Cutting planes from counting electrons and coupling spins: two Se–O σ bonds and two lone pairs of the molecule O[Se]O with its O1–Se and Se–O3 bonds stretched to 2.70 Å

The molecule H₂O₂Se (SMILES O[Se]O, with its heavy atoms numbered from the left), with its O1–Se and Se–O3 bonds stretched from 1.79 to 2.70 Å. We keep 8 electrons in 6 atom-centred combinations of RHF/def2-SVP orbitals, and freeze the other 44. They are 1 = s(Se), 2 = p(Se), 3 = p(O1→Se), 4 = p(Se→O1), 5 = p(Se→O3), 6 = p(O3→Se).

H = Σ h_pq E_pq + ½ Σ (pq|rs)(E_pq E_rs − δ_qr E_ps), where E_pq = a_p†a_q + b_p†b_q, and a and b annihilate up and down electrons. Our bounds are for this finite model, defined by these rounded integrals, with h_pq = h_qp, (pq|rs) = (qp|rs) = (rs|pq) and all others zero. Repulsion integrals under 2 were replaced by their mean field. All energies are in millihartree.
h11 = −3245, h22 = −2696, h33 = −2028, h44 = −2717, h55 = −2717, h66 = −2028, h13 = −20, h14 = −107, h15 = −107, h16 = −20, h23 = 2, h24 = 1, h25 = −1, h26 = −2, h34 = −58, h45 = −11, h56 = −58
(11|11) = 499, (11|22) = 441, (11|33) = 199, (11|44) = 430, (11|55) = 430, (11|66) = 199, (22|22) = 437, (22|33) = 197, (22|44) = 383, (22|55) = 383, (22|66) = 197, (33|33) = 773, (33|44) = 243, (33|55) = 197, (33|66) = 136, (44|44) = 437, (44|55) = 380, (44|66) = 197, (55|55) = 437, (55|66) = 243, (66|66) = 773
(12|12) = 97, (14|14) = 88, (15|15) = 88, (24|24) = 26, (25|25) = 26, (34|34) = 5, (45|45) = 26, (56|56) = 5
(11|14) = −14, (11|15) = −14, (11|34) = −4, (11|45) = −3, (11|56) = −4, (22|14) = 5, (22|15) = 5, (22|34) = −2, (22|56) = −2, (33|13) = −11, (33|14) = 44, (33|15) = −3, (33|34) = −13, (33|45) = 2, (44|13) = 2, (44|14) = 26, (44|15) = 5, (44|34) = 4, (44|45) = 2, (44|56) = −2, (55|14) = 5, (55|15) = 26, (55|16) = 2, (55|34) = −2, (55|45) = 2, (55|56) = 4, (66|14) = −3, (66|15) = 44, (66|16) = −11, (66|45) = 2, (66|56) = −13
(12|24) = 6, (12|25) = 6, (13|14) = −4, (14|15) = −2, (14|34) = 9, (14|45) = 6, (15|16) = −4, (15|45) = 6, (15|56) = 9

How far can a lower bound on the energy E of the lowest singlet be raised by linear inequalities that can be derived by hand, with no new matrix conditions? The variational 2-RDM (two-electron reduced density matrix) lower bound, or bootstrap, is a semidefinite program. Its unknowns are the one- and two-body moments (expectation values), and it minimizes ⟨H⟩ under conditions that the true state meets. The moments that it finds, the minimizer, need not be those of any state. They can be taken real, and averaged over spin rotations. We start with the sum rules ⟨N⟩ = 8, ⟨E_pq N⟩ = 8⟨E_pq⟩ and ⟨S²⟩ = 0, and with ⟨O†O⟩ ≥ 0 for every O that removes two electrons (the P condition), adds two (Q) or moves one (G). At each step we try several further conditions, and keep the cheapest that gains at least half as much as the best.

For orbital 1, say, n1 = E11, m1 = 2 − n1, q1 = n1 − 1, S1 is its spin, and s1 projects on single occupation. A configuration lists the number of electrons in each orbital. The upper bound comes from a trial state, here the lowest singlet eigenvector, at −12989.046. Its main configurations, with their weights rounded down, are 221111 75.5%, 222011 8.6%, 221102 8.6%, 221120 2.0%, 220211 2.0%, 222002 0.73%. Numbers are computed in floating point unless they are called proved. Proved bounds are rounded outwards. Unproved energies and gains can be off by 1 in their last digit, as we round them so that they add up. Working uses the printed numbers, an expectation value given without working uses the unrounded moments, and a 0 may be a small number rounded.

Step 1. P, Q and G give −12993.698, which leaves a gap of 4.652. We show a few of the moments, rounded, in units of 10⁻⁴. We mostly pick ones that differ a lot from the trial state's, or that a test below depends on.
moment | meaning | trial state | minimizer
q4q6 | excess electrons in p(Se→O1) times excess electrons in p(O3→Se) | −12 | 67
S3·S6 | spin correlation of p(O1→Se) and p(O3→Se) | 1046 | 1509
S4·S5 | spin correlation of p(Se→O1) and p(Se→O3) | 1035 | 1542
S4·S6 | spin correlation of p(Se→O1) and p(O3→Se) | −1290 | −1690
S5·S6 | spin correlation of p(Se→O3) and p(O3→Se) | −6275 | −6351
E42² | a pair from p(Se) to p(Se→O1) | −87 | −316
E52² | a pair from p(Se) to p(Se→O3) | −87 | −316
Against the trial state, the minimizer changes the terms of H that move no electrons by −4.50. Among the others, it saves most on moving a pair from p(Se) to p(Se→O1) (−0.59), then a pair from p(Se) to p(Se→O3) (−0.59), then a pair from s(Se) to p(Se→O1) (−0.29).

To find the numbered tests, we scan thousands of simple inequalities at the minimizer, and pick a few that it breaks, favouring short ones with a large estimated gain. For contrast, we sometimes add one that it meets.

(1) Let F be the part of H on p(Se→O1), p(Se→O3) and p(O3→Se), with the mean field of electrons outside (2 in orbital 1, 2 in orbital 2, 1 in orbital 3), which makes h44 = −964.5, h55 = −1008, h66 = −1100, h45 = −13, h46 = 0 and h56 = −66.
Diagonalizing it for each number of electrons and spin that can occur there, and rounding down to eighths, shows that F is at least: (0, 0) 0, (1, ½) −1134.75, (2, 0) −1912.75, (2, 1) −1890.5, (3, ½) −2322.875, (3, 3/2) −2283.5, (4, 0) −2313.75, (4, 1) −2284.5, (5, ½) −1968.75, (6, 0) −1280.
With X = n4 + n5 + n6 − 3 and T = S4 + S5 + S6, it follows that F ≥ L = −2292.875 − 200 X + 179 X² − 40 T². This is a subsystem constraint.
As plain numbers, the minimizer has ⟨F⟩ = −2281.27, ⟨X⟩ = −0.0518, ⟨X²⟩ = 0.1571 and ⟨T²⟩ = 0.657, so ⟨F − L⟩ = −2281.27 + 2292.875 + 200(−0.0518) − 179(0.1571) + 40(0.657) ≈ −0.6, which is impossible. The trial state gives 2.94. Mixing in 0.6/3.54 ≈ 17% of the trial state would repair it, so alone it can close at most that much of the gap.

(2) W = 5 S5·S6 − 3 S4·S5 vanishes unless p(Se→O3) has an unpaired electron. If only orbital 6 has one too, W ≥ −15/4, and if only 4 has, W ≥ −¾. If both have, W is ½ in the quartet and −4 or 3 in the doublets. So W ≥ −4 s5.
⟨4 s5 + 5 S5·S6 − 3 S4·S5⟩ = 4(8661) + 5(−6351) − 3(1542) = −1737, which is impossible. The trial state gives 340. So alone it can close at most 1737/2077 ≈ 84% of the gap.

A condition's cost is its number of Lagrange multipliers: one for an equation or inequality, and r(r + 1)/2 for each spin block with r rows, which makes 2034 for P, Q and G. Its gain is the rise in the bound when we add it and solve again.
condition | cost | gain
(1) alone | 1 | 0.037
(2) alone | 1 | 1.719
(1) and (2) | 2 | 1.719
(2) for every choice of orbitals | 120 | 2.003
We keep (2) alone, and the gap falls to 2.933.

Step 2.
moment | meaning | trial state | minimizer
m2 | holes in p(Se) | 9 | 335
q5 | excess electrons in p(Se→O3) | −678 | −577
s4 | p(Se→O1) singly occupied | 8705 | 8541
S2·S6 | spin correlation of p(Se) and p(O3→Se) | 0 | −228
E43 | an electron from p(O1→Se) to p(Se→O1) | 6102 | 6168

(3) The spin of p(O3→Se) can couple to p(Se) only while that holds one electron, and S2·S6 is −¾ in a singlet and ¼ in a triplet. So S2·S6 ≥ −¾ s2.
⟨¾ s2 + S2·S6⟩ = ¾(241) + (−228) ≈ −47, which is impossible. The trial state gives 0.4.

(4) An orbital that is empty or doubly occupied acts as a spin ½ (Anderson's pseudospin), which adding a pair flips. W = ¼[(n2 − 1)(n3 − 1) − (E23² + E32²)] is a product of the pseudospins of p(Se) and p(O1→Se). It is ¼ or −¾ if neither is singly occupied, and otherwise 0. So W ≤ ¼(1 − s3).
⟨¼(1 − s3) − W⟩ = ⟨¼ − ¼ q3 − ¼ s3 + ¼ m2q3 + ½ E32²⟩ = 2500 − ¼(817) − ¼(8699) + ¼(12) + ½(−177) = 35.5, so it holds. The trial state gives 104.

(5) X = q5 + q6, the electrons in p(Se→O3) and p(O3→Se) less 2, takes integer values, so X² ≥ X.
⟨X⟩ = ⟨q5 + q6⟩ = −577 + 793 = 216
⟨X²⟩ = ⟨2 − s5 − s6 + 2 q5q6⟩ = 20000 − 8647 − 8728 + 2(−1222) = 181
⟨½X(X − 1)⟩ = ½(181) − ½(216) = −17.5, which is impossible. The trial state gives 12.1. So alone it can close at most 17.5/29.6 ≈ 59% of the gap.

(6) W = 8 S3·S4 + 3 S4·S6 vanishes unless p(Se→O1) has an unpaired electron. If only orbital 3 has one too, W ≥ −6, and if only 6 has, W ≥ −9/4. If both have, W is 11/4 in the quartet and −25/4 or ¾ in the doublets. So W ≥ −(25/4) s4.
⟨(25/4) s4 + 8 S3·S4 + 3 S4·S6⟩ = (25/4)(8541) + 8(−6255) + 3(−1359) ≈ −736, which is impossible. The trial state gives 338. So alone it can close at most 736/1074 ≈ 69% of the gap.

condition | cost | gain
(3) alone | 1 | 0.071
(5) alone | 1 | 0.027
(6) alone | 1 | 0.334
(1) alone | 1 | 0.000
(3), (5) and (6) | 3 | 0.334
(5) for every choice of orbitals | 15 | 0.044
(3) for every choice of orbitals | 30 | 0.071
(4) for every choice of orbitals | 30 | 0.000
(6) for every choice of orbitals | 120 | 0.374
We keep (6) alone, and the gap falls to 2.599.

Step 3.
moment | meaning | trial state | minimizer
m2 | holes in p(Se) | 9 | 193
s5 | p(Se→O3) singly occupied | 8705 | 8629
S2·S3 | spin correlation of p(Se) and p(O1→Se) | 0 | −80
S3·S5 | spin correlation of p(O1→Se) and p(Se→O3) | −1290 | −1291
E65 | an electron from p(Se→O3) to p(O3→Se) | 6102 | 6149

(7) W = 8 S5·S6 + 3 S3·S5 vanishes unless p(Se→O3) has an unpaired electron. If only orbital 6 has one too, W ≥ −6, and if only 3 has, W ≥ −9/4. If both have, W is 11/4 in the quartet and −25/4 or ¾ in the doublets. So W ≥ −(25/4) s5.
⟨(25/4) s5 + 8 S5·S6 + 3 S3·S5⟩ = (25/4)(8629) + 8(−6266) + 3(−1291) ≈ −70, which is impossible. The trial state gives 338. So alone it can close at most 70/408 ≈ 17% of the gap.

condition | cost | gain
(7) alone | 1 | 0.040
(3) alone | 1 | 0.000
(3) for every choice of orbitals | 30 | 0.000
(7) for every choice of orbitals | 120 | 0.040
The last addition has cut the gain of (3) from 0.071 to 0.000. We keep (7) alone, and the gap falls to 2.559.

One more scan finds no promising inequality that differs much from the earlier tests, so we stop.

Erdahl's T1 condition is ⟨O†O + OO†⟩ ≥ 0 for any sum O of products of three annihilators. The three-body terms cancel. T2 is like T1, but for products of a creator followed by two annihilators. T2′ extends T2 by letting each of its two squares add its own single annihilators, on any of the same orbitals, to O.
These three additions cost 3, and close 45% of the gap. Leaving out each addition in turn would lose 0.000, 0.318 and 0.040. So (2) could now be dropped. For comparison, P, Q and G would leave 1.491 with all of T1 at a cost of 2695, or 0.141 with all of T2′ at a cost of 30201. On top of all of T2′, our inequalities would add next to nothing.

For the conditions that we kept, the Lagrange multipliers write H as a constant plus terms with nonnegative expectation values (a sum-of-squares certificate, too long to print). Rounding them and the trial state, checking in exact arithmetic and rounding the result outwards proves −12991.605 ≤ E ≤ −12989.045.
Evaluating the certificate in the trial state shows where the remaining gap is, rounded so as to add up: 0.064 in P, 0.711 in Q, 1.306 in G, 0.239 in (6) and 0.239 in (7). The other condition has under 0.001.